Certified correlations of a spin-½ Heisenberg strip with four sites and one pentagon per cell

Each cell n ∈ ℤ has spins aₙ, bₙ, cₙ and dₙ of length ½ (ħ = 1), and

H = Σₙ [aₙ·bₙ + dₙ·aₙ₊₁ + aₙ·aₙ₊₁ + bₙ·cₙ + cₙ·dₙ].

Bound the mean of O = dₙ·bₙ₊₁, averaged over n, in every ground state, and then other correlations.

Bounds are rounded outwards (lower ones down, upper ones up). Widths come from the printed bounds.

The spectrum of O runs from −0.75 to 0.25. A matrix-product state of bond dimension χ = 48 has energy at most U = −1.7565 per cell. A ground state of H is a trial state for H + tΣₙO, so if that operator's energy is at least L(t), then t⟨O⟩ ≥ L(t) − U.

For t = 1, that operator is the sum of the translates of

K = 0.65 a₂·b₂ + 0.35 a₃·b₃ + 0.35 d₁·a₂ + 0.65 d₂·a₃ + a₂·a₃ + b₂·c₂ + c₂·d₂ + 0.5 d₁·b₂ + 0.5 d₂·b₃.

The sectors of K begin at −2.2053 for total spin ½, −1.691 for 3/2, −0.307 for 5/2 and 1.5 for 7/2. So ⟨O⟩ ≥ (−2.206 + 1.7565)/1 ≥ −0.450.

Averaged over translations, any state's density matrix on the consecutive sites a₁, b₁, c₁, d₁, a₂, b₂, c₂, d₂, a₃, b₃, c₃ (written a₁…c₃) has equal marginals on its first and last seven spins. Minimizing the energy over all such matrices, at round values of t picked with hindsight from the optimization below, gives:

t | L(t) | ⟨O⟩
−1 | −1.976 | ≤ 0.220
−0.5 | −1.866 | ≤ 0.219
−0.2 | −1.8037 | ≤ 0.236
0.1 | −1.7606 | ≥ −0.041
0.2 | −1.7603 | ≥ −0.019
0.5 | −1.796 | ≥ −0.079

With t optimized for each side, and shown rounded, the interval closes as follows. Each row rests on separate certificates, which are not printed. At infinite t, H drops out, which leaves a bound on O alone, such as an end of its spectrum. Widths are fractions of the operator's spectral range.

best cluster tried of each length, by L(0) | L(0) | best t (lower, upper) | ⟨O⟩ | width | time
a₁…b₂ | −1.869 | 0.803, −∞ | −0.624 to 0.25 | 87% | 0.07 s
d₁…b₃ | −1.869 | 1.12, −68 | −0.448 to 0.25 | 70% | 0.1 s
a₁…d₂ | −1.862 | 1.12, −42 | −0.448 to 0.25 | 70% | 0.1 s
a₁…a₃ | −1.785 | 0.31, −2.0975 | −0.085 to 0.240 | 33% | 0.2 s
a₁…b₃ | −1.777 | 0.317, −0.78 | −0.075 to 0.227 | 30% | 0.5 s
a₁…c₃ | −1.768 | 0.182, −0.62 | −0.019 to 0.218 | 24% | 2 s

Without any U, a₁…c₃ allows −0.75 to 0.25; with U = −1.011 (χ = 1), −0.668 to 0.25; with U = −1.64 (χ = 2), −0.292 to 0.25; with U = −1.717 (χ = 4), −0.153 to 0.244; with U = −1.7548 (χ = 8), −0.028 to 0.220.

The same method bounds other means. The last two columns, from the density matrix that gives L(0) and from the trial state, are uncertified.

operator | spectral range | proved on a₁…c₃ | width | at L(0) | trial state
aₙ·bₙ | 1 | −0.650 to −0.087 | 56% | −0.367 | −0.185
dₙ·aₙ₊₁ | 1 | −0.648 to −0.081 | 57% | −0.399 | −0.617
aₙ·aₙ₊₁ | 1 | −0.326 to −0.031 | 30% | −0.173 | −0.126
bₙ·cₙ | 1 | −0.699 to −0.104 | 60% | −0.431 | −0.652
cₙ·dₙ | 1 | −0.702 to −0.108 | 59% | −0.398 | −0.177
aₙ·cₙ | 1 | 0.022 to 0.171 | 15% | 0.108 | 0.126
bₙ·dₙ | 1 | 0.046 to 0.190 | 14% | 0.117 | 0.120
cₙ·aₙ₊₁ | 1 | 0.026 to 0.170 | 14% | 0.108 | 0.114
dₙ·bₙ₊₁ | 1 | −0.019 to 0.218 | 24% | 0.137 | 0.134

The sign of ⟨dₙ·bₙ₊₁⟩ stays open.